Blume–Capel model on the ruby lattice, with J₁, J₂, J₃, h and D

The infinite ruby lattice has sites (−1,−1), (2,−1), (1,1), (3,1), (−1,2), (1,3), repeated with periods (5,0) and (0,5), with metric R² = x² + xy + y². Each site has a spin S = 0 or ±1, and H = Σ J SᵢSⱼ + Σ D Sᵢ² − Σ h Sᵢ, counting each pair once, with couplings labelled by symmetry class.

class | R² | example | pairs per site
1 | 3 | (2,−1) to (1,1) | 1
2 | 4 | (1,1) to (3,1) | 1
3 | 7 | (4,−1) to (1,1) | 1

Bound the ground-state energy per site, E₀, for (J₁, J₂, J₃, h, D) = (−5, 1, 2, 2, 2), (4, 2, 1, 8, 1), (12, 8, 5, 30, 4) and (6, 3, −2, 7, 4).

With spatial averages M = ⟨S⟩, Q = ⟨S²⟩ and C = ⟨SᵢSⱼ⟩, the energy per site is E = J₁C₁ + J₂C₂ + J₃C₃ − hM + DQ. An inequality that holds in every state of a small cluster can be averaged over all the cluster's symmetry images. That makes it a linear constraint on these moments in any configuration, periodic or not. Below, a, b, c, … are the values on a cluster's sites, in order, and brackets give the classes of their pairs. Each step adds a constraint that the last optimum violates, and minimizes E again. The steps were picked from a wider search, with the final certificate known.

For (−5, 1, 2, 2, 2), E = −2M + 2Q − 5C₁ + C₂ + 2C₃. Term by term, E ≥ −10 at the moments (M, Q, C₁, C₂, C₃) = (1, 0, 1, −1, −1).
On the site a (1,1), the integer N = a has ⟨N⟩ = M and ⟨N²⟩ = Q, so N(N−1) ≥ 0 gives L₁ = −M + Q ≥ 0. It was −1 at the last optimum; now linear programming gives E ≥ −8 at (1, 1, 1, −1, −1).
On (4,−1), (1,1) [in class 3], (a+b)(a+b−1) ≥ 0 gives L₂ = −M + Q + C₃ ≥ 0. It was −1; now E ≥ −6 at (1, 1, 1, −1, 0).
On (1,1), (3,1) [in class 2], (a+b)(a+b−1) ≥ 0 gives L₃ = −M + Q + C₂ ≥ 0. It was −1, but (0, 1, 1, −1, −1) still reaches −6.
On the equilateral triangle a (1,1), b (3,1), c (1,3) [all pairs in class 2], (a+b+c)(a+b+c−1) ≥ 0 gives L₄ = −M + Q + 2C₂ ≥ 0. It was −1; now E ≥ −11/2 at (0, 1, 1, −1/2, −1).
On (2,−1), (1,1), (3,1) [ab in class 1; bc in 2; ac in 3], (3a−2b+c)(3a−2b+c−1) ≥ 0 gives L₅ = −M + 7Q − 6C₁ − 2C₂ + 3C₃ ≥ 0. It was −1; now E ≥ −5 at (1, 1, 1, 0, 0).
On the sites of L₂, −a − b + ab ≥ −1 in all 3² states, so L₆ = 1 − 2M + C₃ ≥ 0. It was −1; now E ≥ −39/8 at (1/4, 1, 1, −3/8, −1/2).
On the sites of L₅, −ab + ac − bc ≥ −1 in all 3³ states, so L₇ = 1 − C₁ − C₂ + C₃ ≥ 0. It was −1/8; now E ≥ −47/10 at (7/20, 19/20, 1, −3/10, −3/10).
On (2,−1), (1,1) [in class 1], (b−a)(b−a−1) ≥ 0 gives L₈ = Q − C₁ ≥ 0. It was −1/20; now E ≥ −14/3 at (1/3, 1, 1, −1/3, −1/3).
The certificate is E + 14/3 = (4/3)L₄ + (1/3)L₆ + (5/3)L₇ + (2/3)L₈ + (8/3)(1 − C₁), in which no term is negative. From above, a search of periodic cells suggests S = −1 where x − y ≡ 0 mod 3; otherwise S = +1 (18-site cell). Per cell SᵢSⱼ sums to 18 over 18, −6 over 18 and −6 over 18 pairs, which matches the optimum, so E₀ = −14/3.
Relative to the ordering energy (a uniformly random configuration’s energy minus this one’s), 4/3 + 14/3 = 6, the gap went 89%, 56%, 22%, 22%, 14%, 5.6%, 3.5%, 0.56%, 0, and dropping one constraint reopens it to 22% (L₄), 5.6% (L₆), 3.5% (L₇) or 0.56% (L₈). For general couplings the multipliers are (2J₂ + 2J₃ − h)/3 on L₄, (2h − J₂ − J₃)/3 on L₆, (J₂ + 4J₃ − 2h)/3 on L₇, (h + 3D − 2J₂ − 2J₃)/3 on L₈ and (J₂ + h − 3J₁ − 2J₃ − 3D)/3 on (1 − C₁). Varying D alone, the proof holds for 4/3 ≤ D ≤ 14/3.

For (4, 2, 1, 8, 1), E = −8M + Q + 4C₁ + 2C₂ + C₃. With L₁ to L₈, E ≥ −10 at (1, 1, −1, 0, 1).
On the sites of L₈, (a+b)(a+b−1) ≥ 0 gives L₉ = −M + Q + C₁ ≥ 0. It was −1; now E ≥ −6 at (1, 1, 0, 0, 1).
On the sites of L₈, −a − b + ab ≥ −1 in all 3² states, so L₁₀ = 1 − 2M + C₁ ≥ 0. It was −1; now E ≥ −5 at (0, 1, −1, −1/2, −1).
On the rectangle a (2,−1), b (4,−1), c (1,1), d (3,1), add these lines, whose means follow the arrows:
  −(a + b + c + d) → −4M
  ac + bd → 2C₁
  ab + cd → 2C₂
  ad + bc → 2C₃
Over 3⁴ states the least sum is −2, so L₁₁ = 1 − 2M + C₁ + C₂ + C₃ ≥ 0. It was −3/2; now E ≥ −7/2 at (1/2, 1/2, 0, 0, 0).
The certificate is E + 7/2 = (1/2)L₄ + (1/2)L₉ + (5/2)L₁₀ + L₁₁. Take S = 0 at (1,1), (2,4); S = −1 at (−1,−3), (1,−2), (3,1), (−1,4); otherwise S = +1, with periods (5,0), (−5,10) (12-site cell). Per cell SᵢSⱼ sums to −8 over 12, −4 over 12 and 4 over 12 pairs, and the moments are (1/6, 5/6, −2/3, −1/3, 1/3), so E₀ = −7/2.
Relative to the ordering energy, 2/3 + 7/2 = 25/6, the gap went 156%, 60%, 36%, 0, and dropping one constraint reopens it to 12% (L₄), 12% (L₉), 60% (L₁₀) or 36% (L₁₁). The simpler choice of S = −1 where x + y ≡ 2, 3 mod 5; otherwise S = +1 (6-site cell) has moments (1/3, 1, −1/3, −1/3, 1), so the certificate's nonzero terms are L₉ = 1/3 and L₁₁ = 2/3, and it lies (1/2)·(1/3) + 2/3 = 5/6 above the lower bound.

For (12, 8, 5, 30, 4), E = −30M + 4Q + 12C₁ + 8C₂ + 5C₃. With L₁ to L₁₁, E ≥ −13 at (1/2, 1/2, 0, 0, 0).
On the rectangle a (2,−1), b (4,−1), c (1,1), d (3,1) [ac, bd in 1; ab, cd in 2; ad, bc in 3], N = a+b+c+d has ⟨N⟩ = 4M and ⟨N²⟩ = 4Q + 4C₁ + 4C₂ + 4C₃, so (N−1)(N−2) ≥ 0 gives L₁₂ = 1 − 6M + 2Q + 2C₁ + 2C₂ + 2C₃ ≥ 0. It was −1; now E ≥ −47/4 at (1/2, 1, 0, −1/4, 1/4).
On the sites of L₃, −a − b + ab ≥ −1 in all 3² states, so L₁₃ = 1 − 2M + C₂ ≥ 0. It was −1/4; now E ≥ −23/2 at (3/8, 7/8, −1/4, −1/4, 1/4).
On a (2,−1), b (4,−1), c (1,1), d (3,1), e (−1,2), f (1,3), g (−1,4), add:
  −(a + b + e + g) − 3(c + d + f) → −13M
  c² + d² + f² → 3Q
  ac + bd + ce + fg → 4C₁
  2(cd + cf + df) + ab + eg → 8C₂
  ad + bc + cg + ef → 4C₃
Over 3⁷ states the least sum is −4, so L₁₄ = 4 − 13M + 3Q + 4C₁ + 8C₂ + 4C₃ ≥ 0. It was −1/4; now E ≥ −34/3 at (5/12, 11/12, −1/6, −1/6, 1/6).
The certificate is E + 34/3 = 7L₁₀ + (1/3)L₁₁ + L₁₂ + (1/3)L₁₃ + (2/3)L₁₄. Take S = 0 at (−1,2); S = −1 at (−1,−1), (1,3), (3,6); otherwise S = +1, with periods (5,0), (−5,10) (12-site cell). Per cell SᵢSⱼ sums to −2 over 12, −2 over 12 and 2 over 12 pairs, which matches the optimum, so E₀ = −34/3.
Relative to the ordering energy, 8/3 + 34/3 = 14, the gap went 12%, 3.0%, 1.2%, 0, and dropping one constraint reopens it to 26% (L₁₀), 0.17% (L₁₁), 4.8% (L₁₂), 0.48% (L₁₃) or 1.2% (L₁₄). As C₁ = −1/6 + L₁₀ − (1/3)L₁₁ − (1/2)L₁₂ − (4/3)L₁₃ + (1/3)L₁₄, any configuration within ε of E₀ has −1/6 − 4ε ≤ C₁ ≤ −1/6 + (1/2)ε.

For (6, 3, −2, 7, 4), E = −7M + 4Q + 6C₁ + 3C₂ − 2C₃. With L₁ to L₁₄, E ≥ −11/2 at (0, 1, −1, −1/2, 1).
On the sites of L₅, (3a+2b−c)(3a+2b−c−1) ≥ 0 gives L₁₅ = −2M + 7Q + 6C₁ − 2C₂ − 3C₃ ≥ 0. It was −1; now E ≥ −29/6 at (0, 1, −1, −1/2, 2/3).
On the sites of L₄, ab + ac + bc ≥ −1 in all 3³ states, so L₁₆ = 1 + 3C₂ ≥ 0. It was −1/2; now E ≥ −224/51 at (11/51, 15/17, −29/51, −1/3, 1).
On a (4,−3), b (2,−1), c (4,−1), d (1,1), e (3,1), f (−1,2), g (1,3), add:
  −(b + f) − 2(c + d + e) → −8M
  2(c² + d² + e²) → 6Q
  4ce + 2(bd + df) → 8C₁
  2ac + ab + dg + eg → 5C₂
  −2(be + cd) → −4C₃
  ef − ad → 0, in a further class 6, with R² = 13
Over 3⁷ states the least sum is −5, so L₁₇ = 5 − 8M + 6Q + 8C₁ + 5C₂ − 4C₃ ≥ 0. It was −28/17; now E ≥ −11/3 at (1/6, 5/6, −2/3, −1/3, 5/12).
The certificate is E + 11/3 = L₉ + L₁₀ + (1/6)L₁₆ + (1/2)L₁₇. Take S = −1 where y ≡ 1, 4, 7, 8 mod 10; otherwise S = +1 (12-site cell). Per cell SᵢSⱼ sums to −12 over 12, −4 over 12 and 4 over 12 pairs, and the moments are (0, 1, −1, −1/3, 1/3), so E₀ = −11/3.
Relative to the ordering energy, 8/3 + 11/3 = 19/3, the gap went 29%, 18%, 11%, 0, and dropping one constraint reopens it to 2.1% (L₉), 5.3% (L₁₀), 0.24% (L₁₆) or 11% (L₁₇). The simpler choice of S = −1 where x + y ≡ 2, 3 mod 5; otherwise S = +1 (6-site cell) has moments (1/3, 1, −1/3, −1/3, 1), so the certificate's nonzero term is L₉ = 1/3, and it lies 1/3 above the lower bound.

The searches whose results were kept took 0.4 s.